Free energy of the Ising antiferromagnet in a field on the square lattice

The infinite square lattice has a site at each integer (x,y). Bonds join sites that differ by (1,0) or (0,1). Each site has a spin + or −, and δᵢⱼ is 1 for equal spins and 0 otherwise, while uᵢ is 1 for + and 0 for −. The Boltzmann weight has a factor (2/5)^δᵢⱼ for each bond and (4/3)^uᵢ for each site. Up to a shift of the energy's zero, that is H = −ΣJσᵢσⱼ − hΣσᵢ with βJ = −0.458 and βh = 0.144. Bound κ = lim Z^(1/N), where Z sums these weights on a rectangle of N sites with free boundaries. The free energy per site is −kT ln κ.

Bounds are rounded outwards (lower ones down, upper ones up), and the gaps between them come from the printed numbers.

Let λₙ and μₙ be the growth factors of Z per row on an open strip and on a cylinder, with rows of n sites. Building Z column by column instead uses a matrix S that is symmetric, because the weights are mirror symmetric. Rayleigh's principle for S, with half of a strip as trial vector, gives κ^(n−m) ≥ λₙ/λₘ for odd m < n, and tr Sⁿ gives κⁿ ≤ μₙ for even n (Calkin–Wilf).

Each growth factor is the top eigenvalue of a transfer matrix T. Rows equivalent under spatial symmetry form one class. Entry (i, j) sums the weights of all rows of class j that can follow one of class i.

Strip of 1, on +, −: 15T = [8 15; 20 6], so λ₁ = (7 + √301)/15 ≈ 1.6233.
Strip of 2, on ++, +−, −−: 1125T = [128 1200 450; 320 1740 180; 800 1200 72] maps (26, 33, 29) to (55978, 70960, 62488), so 70960/33 ≤ 1125λ₂ ≤ 62488/29. Numerically, λ₂ ≈ 1.9120.
Cylinder of 2, joined both ways round, on ++, +−, −−: 5625T = [256 6000 900; 640 8700 360; 1600 6000 144] maps (35, 48, 37) to (330260, 453320, 349328), so 330260/35 ≤ 5625μ₂ ≤ 453320/48. Numerically, μ₂ ≈ 1.6789.
Strip of 3, on +++, ++−, +−+, +−−, −+−, −−−: 84375T = [2048 19200 24000 36000 45000 13500; 5120 27840 60000 52200 18000 5400; 5120 48000 9600 14400 112500 5400; 12800 69600 24000 20880 45000 2160; 12800 19200 150000 36000 7200 2160; 32000 48000 60000 14400 18000 864] maps (30, 35, 44, 36, 49, 35) to (5762940, 6718200, 8475900, 6908280, 9380400, 6710640), so 9380400/49 ≤ 84375λ₃ ≤ 8475900/44. Numerically, λ₃ ≈ 2.2757.
Cylinder of 3, on +++, ++−, +−−, −−−: 421875T = [4096 144000 270000 27000; 10240 259200 297000 10800; 25600 396000 194400 4320; 64000 360000 108000 1728] maps (27, 35, 37, 31) to (15977592, 20672280, 21877920, 18377568), so 20672280/35 ≤ 421875μ₃ ≤ 18377568/31. Numerically, μ₃ ≈ 1.4008.

Each eigenvalue lies between a Rayleigh quotient and the largest ratio (Tv)ᵢ/vᵢ of a positive vector (Collatz–Wielandt), and what follows uses those enclosures unrounded, or the exact values. The table skips some odd n, takes the best m, and gives the least gap so far in ln κ over the estimated entropy, Δ ≈ 0.26 per site.
n | m | κ ≥ | κ ≤ | gap/Δ | time
2 | 1 | 1.1778 | 1.2958 | 37% | <0.01 s
3 | 1 | 1.1840 | – | 35% | <0.01 s
4 | 3 | 1.1946 | 1.2228 | 9.0% | <0.01 s
5 | 3 | 1.1957 | – | 8.6% | <0.01 s
6 | 5 | 1.1982 | 1.2112 | 4.2% | <0.01 s
8 | 7 | 1.1997 | 1.2074 | 2.5% | <0.01 s
10 | 9 | 1.2005 | 1.2056 | 1.6% | 0.01 s
12 | 11 | 1.2010 | 1.2047 | 1.2% | 0.05 s
14 | 13 | 1.2013 | 1.2042 | 0.93% | 0.2 s
16 | 15 | 1.2016 | 1.2039 | 0.74% | 0.8 s

Parity matters here: μ₃^(1/3) = 1.119 is below κ.

Altogether 0.1836 ≤ ln κ ≤ 0.1856. With all weights raised to the powers 1 ∓ 0.1, μ₁₆ gives κ ≤ 1.2219 and κ ≤ 1.2022. As ln κ is convex in that power, chords to κ ≥ 1.2016 bound its slope, the mean log weight per site: −0.17 ≤ ⟨ln w⟩ ≤ 0.01. So the entropy has 0.17 ≤ ln κ − ⟨ln w⟩ ≤ 0.36.